Is the ground state in a magnetic field rotationally symmetric?

(a) A particle in the plane has H = −∇² − BL + B²r²/4 + v, with L its angular momentum, B = 1 and v = r/4 + 16/r². Let E(m) be its lowest energy with L = m. Without a field the ground state has m = 0. Prove or refute that it still has.
(b) As in (a), with v = r + 16/r².
(c) As in (a), with v = 4r + 16/r².

Bounds are rounded outwards (lower ones down, upper ones up). Differences and percentages come from the rounded numbers as printed.

(a) For ψ = rᵐe^(imθ)f(r) with m ≥ 0, f is a radial function in 2m + 2 dimensions with V = v + B²r²/4 − mB, and E(−m) = E(m) + 2mB.

For m = 5, V = r²/4 + r/4 − 5 + 16/r². Take f = φ = r⁷ e^(−7r/2), so that f′/φ = 7/r − 7/2. Averaging over the normalized φ², ⟨rⁿ⁺¹⟩/⟨rⁿ⟩ = (n + 26)/7, so ⟨1/r²⟩ = 49/600, ⟨1/r⟩ = 7/25, ⟨r⟩ = 26/7 and ⟨r²⟩ = 702/49. Then
  kinetic = ⟨49/4 − 49/r + 49/r²⟩ = 49/4 − 343/25 + 2401/600 = 1519/600
  potential = ⟨r²/4 + r/4 − 5 + 16/r²⟩ = 351/98 + 13/14 − 5 + 98/75 = 3002/3675
and E(5) ≤ 1519/600 + 3002/3675 = 98447/29400 < 3.35.

For m = 0, V = r²/4 + r/4 + 16/r². For real W(r), integrating ‖ψ′ + Wψ‖² by parts gives H = A†A + U, with A = d/dr + W and U = V + div W − W², where div W = W′ + W/r (it is enough to treat ψ that vanish near r = 0). As A†A ≥ 0, E(0) ≥ inf U, and a number lies under U if the difference can be written with no negative term. With W = ar, U = (1/4 − a²)r² + r/4 + 2a + 16/r², and inf U is largest near a = 0.132. For W = r/3,
  div W = 2/3 and W² = r²/9
  U = 5r²/36 + r/4 + 2/3 + 16/r²
  r²(U − 17/4) = 5r⁴/36 + r³/4 − 43r²/12 + 16 = (r − 3)²(5r²/36 + 13r/12 + 5/3) + r/4 + 1 ≥ 0
so E(0) ≥ 17/4 = 4.25.

So the claim is false. Uncertified, the levels for m = 0 to 5 are 5.757, 4.890, 4.266, 3.834, 3.537 and 3.334. The proved E(0) − E(5) ≥ 4.25 − 3.35 = 0.9 is 37% of the numerical difference.

(b) For m = 5, V = r²/4 + r − 5 + 16/r². Take f = φ = r⁷ e^(−15r/4), so that f′/φ = 7/r − 15/4. Averaging over the normalized φ², ⟨rⁿ⁺¹⟩/⟨rⁿ⟩ = 2(n + 26)/15, so ⟨1/r²⟩ = 3/32, ⟨1/r⟩ = 3/10, ⟨r⟩ = 52/15 and ⟨r²⟩ = 312/25. Then
  kinetic = ⟨225/16 − 105/(2r) + 49/r²⟩ = 225/16 − 63/4 + 147/32 = 93/32
  potential = ⟨r²/4 + r − 5 + 16/r²⟩ = 78/25 + 52/15 − 5 + 3/2 = 463/150
and E(5) ≤ 93/32 + 463/150 = 14383/2400 < 6.00.

For m = 0, V = r²/4 + r + 16/r². With W = ar, U = (1/4 − a²)r² + r + 2a + 16/r², and inf U is largest near a = 0.163. For W = r/4,
  div W = 1/2 and W² = r²/16
  U = 3r²/16 + r + 1/2 + 16/r²
  r²(U − 20/3) = 3r⁴/16 + r³ − 37r²/6 + 16 = (r − 8/3)²(3r²/16 + 2r + 1/6) + 3(r − 20/9)² ≥ 0
so E(0) ≥ 20/3 > 6.66.

So the claim is false. Uncertified, the levels for m = 0 to 5 are 7.876, 7.039, 6.496, 6.181, 6.024 and 5.971. The proved E(0) − E(5) ≥ 6.66 − 6 = 0.66 is 35% of the numerical difference.

(c) For m = 2, V = r²/4 + 4r − 2 + 16/r². Take f = φ = r⁷ e^(−9r/2), so that f′/φ = 7/r − 9/2. Averaging over the normalized φ², ⟨rⁿ⁺¹⟩/⟨rⁿ⟩ = (n + 20)/9, so ⟨1/r²⟩ = 9/38, ⟨1/r⟩ = 9/19, ⟨r⟩ = 20/9 and ⟨r²⟩ = 140/27. Then
  kinetic = ⟨81/4 − 63/r + 49/r²⟩ = 81/4 − 567/19 + 441/38 = 153/76
  potential = ⟨r²/4 + 4r − 2 + 16/r²⟩ = 35/27 + 80/9 − 2 + 72/19 = 6143/513
and E(2) ≤ 153/76 + 6143/513 = 28703/2052 < 13.988.

For m = 0, V = r²/4 + 4r + 16/r². With W = b + a/r, U = r²/4 + 4r − b² + (b − 2ab)/r + (16 − a²)/r², and inf U is largest near a = −4.00 and b = 2.24. For W = 9/4 − 4/r,
  div W = 9/(4r) and W² = 81/16 − 18/r + 16/r²
  U = r²/4 + 4r − 81/16 + 81/(4r)
  r(U − 281/20) = r³/4 + 4r² − 1529r/80 + 81/4 = (r − 2)²(r/4 + 3119/640) + (81/640)(r − 22/9)² ≥ 0
so E(0) ≥ 281/20 = 14.05.

So the claim is false. Uncertified, the levels for m = 0 to 4 are 14.9415, 14.2104, 13.9643, 14.0822 and 14.4403. The proved E(0) − E(2) ≥ 14.05 − 13.988 = 0.062 is 6.3% of the numerical difference.